Limits on short-range order in an alloy on the breathing pyrochlore lattice

The infinite breathing pyrochlore lattice has sites (0,0,0), (2,2,0), (2,0,2), (0,2,2), repeated with periods (5,5,0), (5,0,5) and (0,5,5), with metric R² = x² + y² + z². A fraction θ of the sites hold solute atoms (n = 1), and the rest host atoms (n = 0). Each symmetry class of pairs has a mean P = ⟨nᵢnⱼ⟩ and a Warren–Cowley parameter α = (P − θ²)/(θ − θ²).

class | R² | example | pairs per site
1 | 8 | (0,0,0) to (2,2,0) | 3/2
2 | 18 | (−3,−3,0) to (0,0,0) | 3/2
4 | 50 | (0,0,0) to (−5,5,0) | 3

Bound α₄ from both sides, over all arrangements with (θ, α₁, α₂) = (1/5, −0.15, 0.4), (1/4, 0.75, 0), (1/3, 0.05, −0.25), (1/2, 0.5, −0.2) or (1/2, −0.3, 0.15).

An inequality that holds in every state of a small cluster can be averaged over all the cluster's symmetry images. That makes it a linear constraint on the moments (θ, P₁, P₂, P₄) in any configuration, periodic or not. Below, a, b, c, … are the values on a cluster's sites, in order, and brackets give the classes of their pairs. Coexisting domains of periodic structures attain any weighted mean of their moments.

For (1/5, −0.15, 0.4), P = (1 + 4α)/25.
Trivially P₁ ≥ 0, so α₁ ≥ −1/4. Let I be the pure host, with moments (0, 0, 0, 0). Let II be solute atoms only where x + z ≡ 4 mod 5 (4-site cell, space group R3m), with moments (1/4, 0, 0, 1/4). The mixture (1/5) I + (4/5) II attains it.
On the pair a (0,0,0), b (2,2,0) [in class 1], L₁ = ⟨b(1−a)⟩ = θ − P₁ ≥ 0.
P₁ = θ − L₁ ≤ 1/5, so α₁ ≤ 1. Let III be the pure solute, with moments (1, 1, 1, 1). The mixture (4/5) I + (1/5) III attains it.

Now fix α₁ = −0.15, so that P₁ = 2/125.
Trivially P₂ ≥ 0, so α₂ ≥ −1/4. Let IV be solute atoms only at (0,0,0), (2,2,0), (2,0,2), (0,2,2), with periods (10,0,0), (0,10,0), (0,0,10) (16-site cell, space group P-43m), with moments (1/4, 1/4, 0, 0). The mixture (1/5) I + (92/125) II + (8/125) IV attains it.
On (−3,−3,0), (0,0,0) [in class 2], L₂ = ⟨a(1−b)⟩ = θ − P₂ ≥ 0.
P₂ = θ − L₂ ≤ 1/5, so α₂ ≤ 1. Let V be solute atoms only at (0,−3,−3), (−3,0,−3), (−3,−3,0), (0,0,0), with periods (10,0,0), (0,10,0), (0,0,10) (16-site cell, space group P-43m), with moments (1/4, 0, 1/4, 0). The mixture (31/125) I + (92/125) V + (2/125) III attains it.

Now fix α₂ = 0.4, so that P₁ = 2/125 and P₂ = 13/125.
Trivially P₄ ≥ 0, so α₄ ≥ −1/4. Let VI be solute atoms only at (7,0,−3), (0,0,0), (−3,7,0), (5,−3,2), (−8,0,2), (−3,2,5), with periods (10,5,−5), (10,−5,5), (5,10,5) (24-site cell, space group Cc), with moments (1/4, 0, 0, 0). Let VII be solute atoms only at (−3,0,−3), (7,0,−3), (5,2,−3), (0,0,0), (−8,2,0), (12,2,0), (5,5,0), (−3,7,0), (0,−8,2), (0,2,2), (0,0,10), (2,0,12), with periods (5,5,10), (−5,10,5), (10,10,−10) (36-site cell, space group P3₁), with moments (1/3, 1/18, 1/18, 0). The mixture (37/125) I + (8/125) VI + (44/125) V + (36/125) VII attains it.
On the 4-site cluster a (−5,2,−3), b (−5,5,0), c (0,0,0), d (0,2,2) [cd in class 1; ab in 2; bc, da in 4], one of a = b, b = c, c ≠ d, d = a must fail. Their failure rates obey (2θ − 2P₂) + 2(2θ − 2P₄) + (1 − 2θ + 2P₁) ≥ 1, or L₃ = 2θ + P₁ − P₂ − 2P₄ ≥ 0.
P₄ = (2θ + P₁ − P₂ − L₃)/2 ≤ 39/250, so α₄ ≤ 29/40. Let VIII be solute atoms only at (0,−3,−3), (−3,0,−3), (−3,−3,0), (0,0,0), (−8,0,2), (−3,5,2), with periods (10,5,−5), (10,−5,5), (5,10,5) (24-site cell, space group Cm), with moments (1/4, 0, 1/6, 1/8). Let IX be solute atoms only at (2,0,−8), (5,0,−5), (0,−3,−3), (−3,0,−3), (−5,2,−3), (−8,5,−3), (2,5,−3), (7,10,−3), (2,−8,0), (5,−5,0), (−3,−3,0), (0,0,0), (−8,2,0), (−5,5,0), (−5,−3,2), (−8,0,2), (0,2,2), (−3,5,2), (5,7,2), (2,10,2), (−8,−3,5), (2,−3,5), (−5,0,5), (−3,2,5), (0,5,5), (−8,7,5), (5,2,7), (−8,5,7), (10,7,7), (−3,10,7), (−5,−5,10), (7,−3,10), (2,2,10), (−3,7,10), with periods (15,15,0), (15,0,15), (0,15,15) (108-site cell, space group Imm2), with moments (17/54, 4/81, 5/27, 13/54). The mixture (71/250) I + (16/125) II + (33/125) VIII + (81/250) IX only reaches 103/160. These bounds on α₄ span 78% of a lone pair's range, −1/4 to 1.

For (1/4, 0.75, 0), P = (1 + 3α)/16, so P₁ = 13/64 and P₂ = 1/16.
Trivially P₄ ≥ 0, so α₄ ≥ −1/3. Let X be solute atoms only at (0,−3,−3), (−3,0,−3), (−3,−3,0), (0,0,0), (2,2,0), (5,5,0), (2,0,2), (0,2,2), with periods (10,10,0), (10,0,10), (0,10,10) (32-site cell, space group Cm), with moments (1/4, 7/48, 7/48, 0). The mixture (1/32) V + (3/8) X + (19/32) IV attains it.
On a (−3,−3,0), b (−5,−3,2), c (0,2,2), d (0,0,0) [ab, cd in 1; da in 2; bc in 4], one of a = b, b = c, c = d, d ≠ a must fail. Their failure rates obey 2(2θ − 2P₁) + (2θ − 2P₄) + (1 − 2θ + 2P₂) ≥ 1, or L₄ = 2θ − 2P₁ + P₂ − P₄ ≥ 0.
P₄ = 2θ − 2P₁ + P₂ − L₄ ≤ 5/32, so α₄ ≤ 1/2. Let XI be solute atoms only at (7,0,−3), (0,0,0), (2,2,0), (2,0,2), (0,2,2), (−3,0,7), with periods (10,5,−5), (10,−5,5), (5,10,5) (24-site cell, space group Cm), with moments (1/4, 1/6, 0, 1/8). Let XII be solute atoms only at (5,0,−5), (0,5,−5), (7,0,−3), (0,7,−3), (2,−8,0), (−5,−5,0), (−3,−3,0), (0,0,0), (−8,2,0), (2,2,0), (5,5,0), (7,7,0), (−3,−5,2), (−5,−3,2), (2,0,2), (0,2,2), (7,5,2), (5,7,2), (0,−5,5), (2,−3,5), (−5,0,5), (−3,2,5), (−10,5,5), (−8,7,5), (2,−5,7), (0,−3,7), (−3,0,7), (−5,2,7), (−5,−5,10), (5,−5,10), (7,−3,10), (2,2,10), (−5,5,10), (−3,7,10), (5,−3,12), (−3,5,12), with periods (15,15,0), (15,0,15), (0,15,15) (108-site cell, space group Cm), with moments (1/3, 13/54, 5/81, 35/162). Let XIII be solute atoms only at (5,0,−5), (0,5,−5), (2,7,−5), (−5,2,−3), (2,5,−3), (0,7,−3), (2,−8,0), (−5,−5,0), (5,−5,0), (−3,−3,0), (7,−3,0), (0,0,0), (2,2,0), (0,10,0), (0,−8,2), (−3,−5,2), (7,−5,2), (−5,−3,2), (5,−3,2), (2,0,2), (0,2,2), (2,10,2), (7,2,5), (0,5,5), (2,7,5), (−3,0,7), (2,5,7), (0,7,7), with periods (10,10,10), (10,−10,10), (−10,10,10) (64-site cell, space group I-43m), with moments (7/16, 3/8, 1/8, 1/4). The mixture (129/352) I + (3/176) XI + (81/352) XII + (17/44) XIII only reaches 11/24. These bounds on α₄ span 63% of a lone pair's range, −1/3 to 1.

For (1/3, 0.05, −0.25), P = (1 + 2α)/9, so P₁ = 11/90 and P₂ = 1/18.
On the tetrahedron a (0,0,0), b (−5,5,0), c (0,2,2), d (−5,0,5) [ac in 1; bc, cd in a further class 3, with R² = 38; ab, ad, bd in 4], the integer N = a+b−c+d has ⟨N⟩ = 2θ and ⟨N²⟩ = 4θ − 2P₁ + 6P₄ − 4P₃, so N(N−1) ≥ 0 gives θ − P₁ + 3P₄ − 2P₃ ≥ 0. On the tetrahedron a (5,0,−5), b (0,−3,−3), c (5,−5,0), d (0,0,0) [bd in 2; ab, bc in 3; ac, ad, cd in 4], N = a+b+c+d has ⟨N⟩ = 4θ and ⟨N²⟩ = 4θ + 2P₂ + 6P₄ + 4P₃, so (N−1)(N−2) ≥ 0 gives 1 − 4θ + P₂ + 3P₄ + 2P₃ ≥ 0. Adding these two cancels P₃ and leaves L₅ = 1 − 3θ − P₁ + P₂ + 6P₄ ≥ 0.
P₄ = (3θ + P₁ + L₅ − 1 − P₂)/6 ≥ 1/90, so α₄ ≥ −9/20. Let XIV be solute atoms only where y ≡ 0 mod 2 (8-site cell, space group P-4m2), with moments (1/2, 1/2, 1/6, 1/6). The mixture (4/25) IV + (19/25) VII + (2/25) XIV only reaches −11/25.
On a (0,0,0), b (0,2,2), c (−5,2,−3), d (−5,5,0) [ab in 1; cd in 2; bc, da in 4], one of a = b, b = c, c ≠ d, d = a must fail. Their failure rates obey (2θ − 2P₁) + 2(2θ − 2P₄) + (1 − 2θ + 2P₂) ≥ 1, or L₆ = 2θ − P₁ + P₂ − 2P₄ ≥ 0.
P₄ = (2θ − P₁ + P₂ − L₆)/2 ≤ 3/10, so α₄ ≤ 17/20. Let XV be solute atoms only at (0,0,0), (2,2,0), (−5,5,0), (2,0,2), (0,2,2), (7,5,2), (0,−5,5), (−5,0,5), (−3,0,7), (2,5,7), with periods (10,10,0), (10,0,10), (0,10,10) (32-site cell, space group Imm2), with moments (5/16, 7/48, 1/24, 1/4). Let XVI be solute atoms only at (−3,−3,0), (0,0,0), (2,2,0), (−5,5,0), (2,0,2), (0,2,2), (7,5,2), (5,7,2), (0,−5,5), (2,−3,5), (−5,0,5), (−3,2,5), (0,−3,7), (−3,0,7), (5,2,7), with periods (10,10,0), (10,0,10), (0,10,10) (32-site cell, space group Cm), with moments (15/32, 5/16, 7/48, 3/8). The mixture (11/19) II + (16/285) XV + (104/285) XVI only reaches 631/760. These bounds on α₄ span 87% of a lone pair's range, −1/2 to 1.

For (1/2, 0.5, −0.2), P = (1 + α)/4, so P₁ = 3/8 and P₂ = 1/5.
On (0,0,0), (−5,5,0), (−5,0,5) [all pairs in class 4], (a+b+c−1)(a+b+c−2) ≥ 0 gives L₇ = 1 − 3θ + 3P₄ ≥ 0.
P₄ = (3θ + L₇ − 1)/3 ≥ 1/6, so α₄ ≥ −1/3. Let XVII be solute atoms only where 2x + y ≡ 0, 1, 2, 9 mod 10 (8-site cell, space group C222₁), with moments (1/2, 1/6, 1/6, 1/6). Let XVIII be solute atoms only where y ≡ 0, 7 mod 10 (8-site cell, space group P-4m2), with moments (1/2, 1/6, 1/2, 1/6). The mixture (11/40) XVII + (1/10) XVIII + (5/8) XIV attains it.
On a (−3,0,−3), b (−5,2,−3), c (−3,−3,0), d (0,0,0), e (−8,2,0), f (−5,5,0), g (0,2,2), k (−3,5,2), l (−3,2,5), add these lines, whose means follow the arrows:
  2(a + b + d + f + g + k) + c + e + l → 15θ
  −4(ab + dg + fk) → −12P₁
  ac + ad + be + bf + cd + ef + gk + gl + kl → 9P₂
  −(ce + cl + el) − 3(ak + bg + df) → −12P₄
  af + ag + bd + bk + dk + fg − (ae + bc + cg + dl + ek + fl) → 0, in class 3
Over 2⁹ states the least sum is 0, so L₈ = 5θ − 4P₁ + 3P₂ − 4P₄ ≥ 0.
P₄ = (5θ − 4P₁ + 3P₂ − L₈)/4 ≤ 2/5, so α₄ ≤ 3/5. Let XIX be solute atoms only at (5,0,−5), (0,5,−5), (2,−5,−3), (7,0,−3), (−5,2,−3), (0,7,−3), (−5,−5,0), (5,−5,0), (−3,−3,0), (0,0,0), (2,2,0), (−5,5,0), (−3,−5,2), (−5,−3,2), (2,0,2), (0,2,2), (7,5,2), (5,7,2), (0,−5,5), (2,−3,5), (−5,0,5), (−3,2,5), (−10,5,5), (−8,7,5), (2,−5,7), (0,−3,7), (−3,0,7), (−5,2,7), (5,2,7), (2,5,7), (10,7,7), (−5,−5,10), (7,−3,10), (−3,7,10), (5,−3,12), (−3,5,12), with periods (15,15,0), (15,0,15), (0,15,15) (108-site cell, space group Cm), with moments (1/3, 5/27, 5/81, 29/108). Let XX be solute atoms only at (0,−3,−3), (0,0,0), (2,2,0), (5,5,0), (−3,7,0), (2,0,2), (0,2,2), (7,5,2), (5,7,2), (5,0,5), (7,2,5), (0,5,5), (2,7,5), (0,−3,7), (5,2,7), (2,5,7), with periods (10,10,0), (10,0,10), (0,10,10) (32-site cell, space group P1), with moments (1/2, 3/8, 1/6, 3/8). Let XXI be host atoms only at (5,0,−5), (0,5,−5), (7,0,−3), (−5,2,−3), (0,7,−3), (−5,−5,0), (5,−5,0), (−3,−3,0), (0,0,0), (2,2,0), (−5,5,0), (−3,−5,2), (−5,−3,2), (2,0,2), (0,2,2), (7,5,2), (5,7,2), (0,−5,5), (2,−3,5), (−5,0,5), (−3,2,5), (−10,5,5), (−8,7,5), (2,−5,7), (0,−3,7), (−3,0,7), (−5,2,7), (5,2,7), (10,7,7), (−5,−5,10), (7,−3,10), (−3,7,10), (5,−3,12), (−3,5,12), with periods (15,15,0), (15,0,15), (0,15,15) (108-site cell, space group Imm2), with moments (37/54, 5/9, 34/81, 11/18). The mixture (59/1810) I + (243/1810) XIX + (113/181) XX + (189/905) XXI only reaches 107/181. These bounds on α₄ span 47% of a lone pair's range, −1 to 1.

For (1/2, −0.3, 0.15), P = (1 + α)/4, so P₁ = 7/40 and P₂ = 23/80.
P₄ = (3θ + L₇ − 1)/3 ≥ 1/6, so α₄ ≥ −1/3. The mixture (49/80) XVII + (29/80) XVIII + (1/40) XIV attains it.
On a (−5,0,−5), b (−3,2,−5), c (−3,0,−3), d (−5,2,−3), e (−5,−5,0), f (−3,−3,0), g (0,0,0), k (−8,2,0), l (2,2,0), m (−5,5,0), o (−3,−5,2), p (−5,−3,2), r (−8,0,2), s (2,0,2), t (0,2,2), u (−3,5,2), v (−5,0,5), w (−3,2,5), add:
  6(k + m + r + u + v + w) → 36θ
  6(ab + ac + ad + bc + bd + cd + ef + eo + ep + fo + fp + gl + gs + gt + ls + lt + op + st) → 108P₁
  −4(cf + cg + fg) − 7(dk + dm + pr + pv + tu + tw) → −54P₂
  −4(dp + dt + pt) − 7(cr + cu + fk + fw + gm + gv) − 12(ae + bl + os) → −90P₄
  4(cp + ct + df + dg + ft + gp) + ck + cm + dr + du + fr + fv + gu + gw + kp + mt + pw + tv − 3(af + ak + bg + bm + ce + cl + er + fs + go + lu + ov + sw) → 0, in class 3
  3(ar + bu + ek + lm + ow + sv) − 3(ap + bt + de + dl + ot + ps) → 0, in a further class 5, with R² = 58
Over 2¹⁸ states the least sum is −18, so L₉ = 1 + 2θ + 6P₁ − 3P₂ − 5P₄ ≥ 0.
P₄ = (1 + 2θ + 6P₁ − 3P₂ − L₉)/5 ≤ 7/16, so α₄ ≤ 3/4. Let XXII be solute atoms only where y ≡ 0 mod 5 (4-site cell, space group Imm2), with moments (1/2, 1/6, 1/6, 1/2). Let XXIII be solute atoms only at (0,−3,−3), (−3,0,−3), (−3,−3,0), (0,0,0), (−8,2,0), (−5,5,0), (−8,0,2), (0,2,2), (−3,5,2), (5,7,2), (0,−5,5), (−5,0,5), (−3,2,5), (0,5,5), (0,−3,7), (5,2,7), with periods (10,10,0), (10,0,10), (0,10,10) (32-site cell, space group Imm2), with moments (1/2, 1/6, 3/8, 3/8). Let XXIV be solute atoms only at (0,−3,−3), (−3,0,−3), (2,5,−3), (−3,−3,0), (0,0,0), (−8,2,0), (−5,5,0), (−8,0,2), (0,2,2), (−3,5,2), (5,7,2), (0,−5,5), (2,−3,5), (−5,0,5), (−3,2,5), (5,2,7), with periods (10,10,0), (10,0,10), (0,10,10) (32-site cell, space group R3m), with moments (1/2, 3/16, 5/16, 7/16). The mixture (3/10) XXII + (3/10) XXIII + (2/5) XXIV attains it. These bounds on α₄ span 54% of a lone pair's range, −1 to 1.

The searches whose results were kept took 2 s.